9 particles with the Yukawa repulsion exp(−5r)/r in a periodic 3D cell

9 identical classical particles lie in a periodic cell of volume 9, which is a 1 : 1 : √2 box. They and their images interact by v(r) = exp(−5r)/r. Enclose e₀, the least value of the energy per particle e.

Bounds, including those on the frustration, are rounded outwards (lower ones down, upper ones up). Gaps come from the printed bounds.

The edges are 1.853, 1.853, 2.621, and the wave exp(2πik·x) with indices (n₁ n₂ n₃) has k² = q/6.868, where q = 2n₁² + 2n₂² + n₃². Take Ewald's split v = s + w with s = ∫ exp(−τr²) exp(−6.25/τ) dτ/√(πτ) over τ > π, and let a hat denote the Fourier transform. Then e = b + ½ Σ s(r) + ½ Σ m ŵ(k). The first sum is over a particle's partners and images, averaged over particles, and the second over k ≠ 0, with m = |Σ exp(2πik·x)|²/81. The constant is b = [ŵ(0) − w(0)]/2 = 0.012788. Both sums are nonnegative, so e₀ ≥ 0.01278.

A Bravais lattice fits if its reciprocal basis has integer indices with determinant ±9. The best found are:
basis | q | first three r (partners) | ½ Σ s | ½ Σ m ŵ | e, at most
(1 0 2) (1 −1 −2) (0 2 −1) | 6, 8, 9 | 0.966 (2), 1.03 (2), 1.146 (2) | 0.007075 | 0.003368 | 0.02324
(1 −1 −1) (1 1 −2) (1 0 3) | 5, 8, 11 | 0.874 (2), 1.07 (4), 1.235 (2) | 0.010662 | 0.004561 | 0.02802
(1 1 1) (1 1 −2) (1 −2 0) | 5, 8, 10 | 0.874 (2), 0.987 (2), 1.218 (2) | 0.01111 | 0.00462 | 0.02852
(1 −1 0) (2 1 0) (1 0 3) | 4, 10, 11 | 0.874 (2), 0.921 (2), 1.05 (2) | 0.0143 | 0.0065 | 0.0336
The best of 304 numerical descents is lower by 0.00057. Its fractional coordinates are about (0 0 0), (0.01 0.48 0.75), (0.12 0.49 0.24), (0.45 0 0.26), (0.45 0.77 0.66), (0.49 0.2 0.83), (0.62 0.6 0.04), (0.65 0.41 0.43), (0.97 0.97 0.5). A particle's nearest partners average 0.22 at 0.93, 0.44 at 0.95–0.96, 0.44 at 0.97–0.98, 0.22 at 1.01, 1.11 at 1.03–1.05 and 3.11 at 1.08–1.11, and its verified energy gives e₀ ≤ 0.02267.

Following Delsarte and Yudin, move a function g(x) = Σ g_k cos(2πk·x)/9 from the first sum to the second. Both stay nonnegative if g lies below s summed over images and g_k ≥ −ŵ(k), and the bound rises by [g₀ − g(0)]/2. Linear programs find g, and Taylor bounds on boxes prove the inequality. Gaps are relative to the 0.00988 between b and the upper bound. Unused waves have g_k = 0, so their ½ Σ m ŵ is dropped, which is listed for the best trial on the same scale. The relaxed (dual) optimum can give an unused wave an impossible m ≤ −0.002, and the first with k² < 5.5 is named.
q up to | waves | lower bound | gap | dropped | violated | seconds
2 | 6 | 0.01394 | 88% | 32% | m(1 0 1) = −0.56 | 0.2
5 | 28 | 0.01781 | 49% | 29% | m(1 0 2) = −0.098 | 0.2
8 | 48 | 0.01988 | 28% | 6.3% | m(2 0 2) = −0.041 | 0.3
16 | 128 | 0.02067 | 20% | under 0.1% | m(2 0 3) = −0.18 | 0.3
25 | 262 | 0.02088 | 18% | under 0.1% | – | 0.6
33 | 386 | 0.02088 | 18% | under 0.1% | – | 0.3
So 0.02088 ≤ e₀ ≤ 0.02267.

Some waves of the best certificate, with m averaged over those related by symmetry (uncertified; 0 means zero within the solvers' tolerance):
indices | number | q | k | ŵ | ŵ + g_k | m, relaxed | m, trial
(0 0 1) | 2 | 1 | 0.382 | 0.0354 | 0.0484 | 0 | 1×10⁻⁵
(1 0 0) | 4 | 2 | 0.540 | 0.0189 | 0.0257 | 0 | 0.0025
(1 0 1) | 8 | 3 | 0.661 | 0.0103 | 0.0123 | 0 | 0.00040
(0 0 2) | 2 | 4 | 0.763 | 0.00575 | 0.00553 | 0 | 0.0018
(1 1 0) | 4 | 4 | 0.763 | 0.00575 | 0.00574 | 0 | 0.0063
(1 1 1) | 8 | 5 | 0.853 | 0.00325 | 0.00214 | 0 | 0.012
(1 0 2) | 8 | 6 | 0.935 | 0.00186 | 9.6×10⁻⁵ | 0 | 0.10
(1 1 2) | 8 | 8 | 1.079 | 0.000624 | 0 | 0.62 | 0.47
(2 0 0) | 4 | 8 | 1.079 | 0.000624 | 0 | 0.62 | 0.29
(0 0 3) | 2 | 9 | 1.145 | 0.000365 | 1.5×10⁻⁶ | 0 | 0.0043
(2 0 1) | 8 | 9 | 1.145 | 0.000365 | 3.0×10⁻⁷ | 0 | 0.13
(2 1 0) | 8 | 10 | 1.207 | 0.000215 | 1.0×10⁻⁶ | 0 | 0.22
(1 0 3) | 8 | 11 | 1.266 | 0.000127 | 0 | 0.27 | 0.10
(2 1 1) | 16 | 11 | 1.266 | 0.000127 | 0 | 0.27 | 0.14
(2 0 2) | 8 | 12 | 1.322 | 7.56×10⁻⁵ | 0.00018 | 0 | 0.014
Over all waves, and from unrounded values, the trial's ½ Σ (ŵ + g_k) m is 32% of the gap, with 7% from (1 0 0), and its pairs' s − g is the rest.

The infinite fcc crystal has e = 0.02063. This cell provably frustrates it, by between 0.00025 and 0.0021 per particle.